The monomer–dimer gas on a three-dimensional net with coordination 3, 6 and 7

The infinite net has sites A, B and C in each cell (r₁,r₂,r₃). The bonds are A–A(0,0,1), A–B, A–B(−1,0,0), A–B(0,0,−1), A–C, A–C(0,0,−1), B–B(0,0,1), B–C(0,1,0) and their translates, where a bare letter means cell 0. Dimers cover bonds, no two sharing a site, with activity z = 1. Bound the pressure p = lim (ln Z)/N per site.

Bounds are rounded outwards (lower ones down, upper ones up). Gaps and percentages come from the printed numbers.

By Heilmann–Lieb the matching polynomial's roots are real, with squares x ≤ 4(7 − 1) = 24. So p is the mean of g(x) = ½ ln(1 + x), whose derivatives alternate in sign. By Godsil, ⟨xᵏ⟩ counts closed walks of length 2k on the tree of self-avoiding paths.

From A, the paths of 1, 2, … steps number 7, 31, 134, 596, 2586, and the closed walks of 2, 4, … steps 7, 7² + 2×6 + 3×5 + 2×2 = 80, 7³ + 2×7×31 + 2×6² + 3×5² + 2×2² + 134 = 1066, then 15348 and 231594.
From B, the paths of 1, 2, … steps number 6, 30, 134, 572, 2478, and the closed walks of 2, 4, … steps 6, 6² + 3×6 + 2×5 + 2 = 66, 6³ + 2×6×30 + 3×6² + 2×5² + 2² + 134 = 872, then 12556 and 189950.
From C, the paths of 1, 2, … steps number 3, 17, 84, 366, 1586, and the closed walks of 2, 4, … steps 3, 3² + 2×6 + 5 = 26, 3³ + 2×3×17 + 2×6² + 5² + 84 = 310, then 4228 and 61902.
With three rings of 3 bonds per cell, the mean first departs from that on the tree of all non-reversing paths at k = 3: 2266/3 − 6×3/3 = 2248/3.

For k = 0, 1, …, the moments mₖ = ⟨xᵏ⟩ begin 1, 16/3, 172/3, 2248/3, 32132/3, 483446/3, 7520524/3, 119776400/3. The means of (24 − x)xᵏ begin 56/3, 212/3, 1880/3, 21820/3, 287722/3, 4082180/3.

A Gauss, Radau or Lobatto rule replaces the spectrum by a few weighted nodes with the same moments up to order K, fixing none, one or both ends of x's range as nodes. The others are the roots of a polynomial that is orthogonal under the weight which vanishes at those ends. The rule integrates a Hermite interpolant of g, whose remainder has one sign, so rules with a node at 0 give lower bounds and the others upper bounds.
K = 1: Lobatto gives (7/9) g(0) + (2/9) g(24), so p ≥ 0.357.
   Gauss gives g(16/3), so p ≤ 0.923.
K = 2: Radau gives (65/129) g(0) + (64/129) g(43/4), so p ≥ 0.611.
   Radau gives (784/849) g(53/14) + (65/849) g(24) ≈ 0.7229 + 0.1232, so p ≤ 0.847.
K = 3: Lobatto gives (419/940) g(0) + 0.5266 g(470/53) + (133/4812) g(24) ≈ 0 + 0.603 + 0.044, so p ≥ 0.647.
   Gauss, from the roots of 65x² − 998x + 1596, gives 0.6998 g(1.813) + 0.3002 g(13.54) ≈ 0.362 + 0.402, so p ≤ 0.764.
K = 4: Radau, from the roots of 57x² − 1138x + 4225, gives 0.3370 g(0) + 0.4587 g(4.930) + 0.2043 g(15.03) ≈ 0 + 0.408 + 0.283, so p ≥ 0.691.
   Radau, from the roots of 3771x² − 51460x + 68215, gives 0.6506 g(1.488) + 0.33947 g(12.158) + 0.009913 g(24) ≈ 0.2965 + 0.4374 + 0.0160, so p ≤ 0.750.
K = 5: Lobatto, from the roots of 136430x² − 2496933x + 8100620, gives 0.30994 g(0) + 0.4480 g(4.215) + 0.23851 g(14.087) + 0.0035462 g(24) ≈ 0 + 0.3699 + 0.3236 + 0.0057, so p ≥ 0.699.
   Gauss, from the roots of 59794x³ − 1472031x² + 8704292x − 6832084, gives 0.53236 g(0.9238) + 0.3194 g(7.764) + 0.14827 g(15.93) ≈ 0.174 + 0.347 + 0.210, so p ≤ 0.731.

Gaps are relative to the last row's midpoint, p ≈ 0.717, and K = 9 is skipped.
K | p ≥ | p ≤ | gap/p
6 | 0.710 | 0.727 | 2.4%
7 | 0.7121 | 0.7215 | 1.3%
8 | 0.7152 | 0.7205 | 0.74%
10 | 0.7167 | 0.7185 | 0.25%
11 | 0.71694 | 0.71794 | 0.14%
These rules and 11 exact moments took 2 s. The Mayer series begins 8/3 − 43/3 + 1124/9 − 8033/6 ≈ −1226, with growing terms. Over a range of z, K = 8 gives:
z | p ≥ | p ≤
1/4 | 0.345813 | 0.345905
1/2 | 0.51254 | 0.51349
1 | 0.7152 | 0.7205
2 | 0.946 | 0.965
4 | 1.197 | 1.243
10 | 1.545 | 1.649

The covered share of the sites is ρ = ⟨zx/(1 + zx)⟩. Its derivatives in x alternate too, and the rules without the top node are Padé approximants. These are the first few.
ρ ≤ 16z/(3 + 16z) ≤ 0.8422
ρ ≥ 64z/(12 + 129z) ≥ 0.4539
ρ ≤ (1040z + 4788z²)/(195 + 2994z + 4788z²) ≤ 0.7307
ρ ≥ (912z + 8404z²)/(171 + 3414z + 12675z²) ≥ 0.5729
ρ ≤ (956704z + 13267928z² + 20496252z³)/(179382 + 4416093z + 26112876z² + 20496252z³) ≤ 0.6781
K = 11 gives 0.6370 ≤ ρ ≤ 0.6426. The Bethe approximation, which ignores rings, gives p ≈ 0.7190, and that lies 0.15% of p above the upper bound.